The transverse-field Ising model on an 8-site fragment of the triangular lattice, at Γ = 2

With Pauli matrices on 8 sites, H = C − Γ Σ Xᵢ and C = Σ J ZᵢZⱼ over 12 bonds:
J = −1 on 1–2, 1–4, 1–5, 2–5, 2–6, 3–4, 3–7, 3–8, 4–5, 4–8, 5–6, 7–8
Bound the lowest energy E₀.

Bounds are rounded outwards (lower ones down, upper ones up), and the values g(b) are rounded down before they are summed. Errors come from the printed bounds.

C is least, −12, in 2 configurations, such as all up. So −12 − 8×2 = −28 ≤ E₀ ≤ −16, the energy with every X = 1. Give each site half of its bonds' energy, of size at most ½Σ|J|. Xᵢ anticommutes with that, so E₀ ≥ −2×√(2² + 1²) − 4×√(2² + 1.5²) − 2×√(2² + 2²) ≥ −20.129.

No off-diagonal element is positive, so E₀ ≥ min Hψ/ψ over configurations, for any ψ > 0 (Barta). Take ψ = r^(C/2) with r = 0.768. If flipping site i raises C by 2bᵢ, then Hψ/ψ = Σ g(bᵢ) with g(b) = −b/2 − 2×0.768ᵇ, which is at least −2.696 at b = 4, −2.406 at 3, −2.18 at 2, −2.036 at 1, −2 at 0, −2.105 at −1, −2.391 at −2, −2.916 at −3, −3.749 at −4. The worst configuration at each value of C:
C | configurations | down spins of the worst | Hψ/ψ
−12 | 2 | {} | 2g(4) + 4g(3) + 2g(2) ≥ −19.376
−8 | 8 | {7} | 2g(4) + 2g(3) + g(2) + 2g(1) + g(−2) ≥ −18.847
−6 | 16 | {2} | g(4) + 2g(3) + 2g(2) + g(1) + g(0) + g(−3) ≥ −18.82
−4 | 20 | {5} | 2g(3) + 2g(2) + 2g(1) + g(0) + g(−4) ≥ −18.993
−2 | 40 | {1,6} | 2g(3) + 2g(2) + g(0) + g(−1) + g(−2) + g(−3) ≥ −18.584
0 | 56 | {4,7} | g(3) + 2g(2) + g(1) + 2g(−1) + g(−2) + g(−4) ≥ −19.152
2 | 64 | {2,4} | g(2) + 2g(1) + 2g(0) + g(−1) + g(−3) + g(−4) ≥ −19.022
4 | 42 | {4,6,7} | 2g(1) + g(0) + 2g(−1) + 2g(−2) + g(−4) ≥ −18.813
6 | 8 | {2,4,7} | 2g(0) + 3g(−1) + g(−2) + g(−3) + g(−4) ≥ −19.371
So Barta's bound is E₀ ≥ −19.376.

The eigenvector certifies −18.22257 ≤ E₀ ≤ −18.22256. It has mean X ≈ 0.80, and weight ≈ 0.21 on the 2 minima of C. Optimized Barta and Rayleigh bounds, with sizes counted after symmetry, and errors from that upper end relative to the 2.22256 that it gains below −16:
  log ψ ∝ C (1 parameter): −19.373 (52%) and −18.127 (4.3%)
  a weight per bond (10 parameters): −19.092 (39%) and −18.130 (4.2%)
  + ZᵢZⱼ at distance 2 (16 parameters): −18.670 (20%) and −18.205 (0.79%)
  + all ZᵢZⱼ (22 parameters): −18.560 (15%) and −18.2146 (0.36%)
  + any function of each bᵢ (29 parameters): −18.333 (5.0%) and −18.2207 (0.084%)
Minimizing ⟨H⟩ subject only to ⟨O†O⟩ ≥ 0 needs no enumeration. It gives −18.486 (12%; 73 moments) with O spanned by 1 and single Paulis, −18.486 (12%; 151 moments) with bond ZZ too and −18.2304 (0.35%; 797 moments, 0.3 s) with all bond strings.

The two simple lower bounds at other fields, each retuned:
Γ | anticommutation ≥ | r | Barta ≥ | E₀ ≤
0.25 | −12.18 | 0.43 | −12.19 | −12.08
1 | −14.52 | 0.626 | −14.08 | −13.43
3 | −26.96 | 0.8377 | −26.22 | −25.27
10 | −80.95 | 0.9499 | −80.62 | −80.32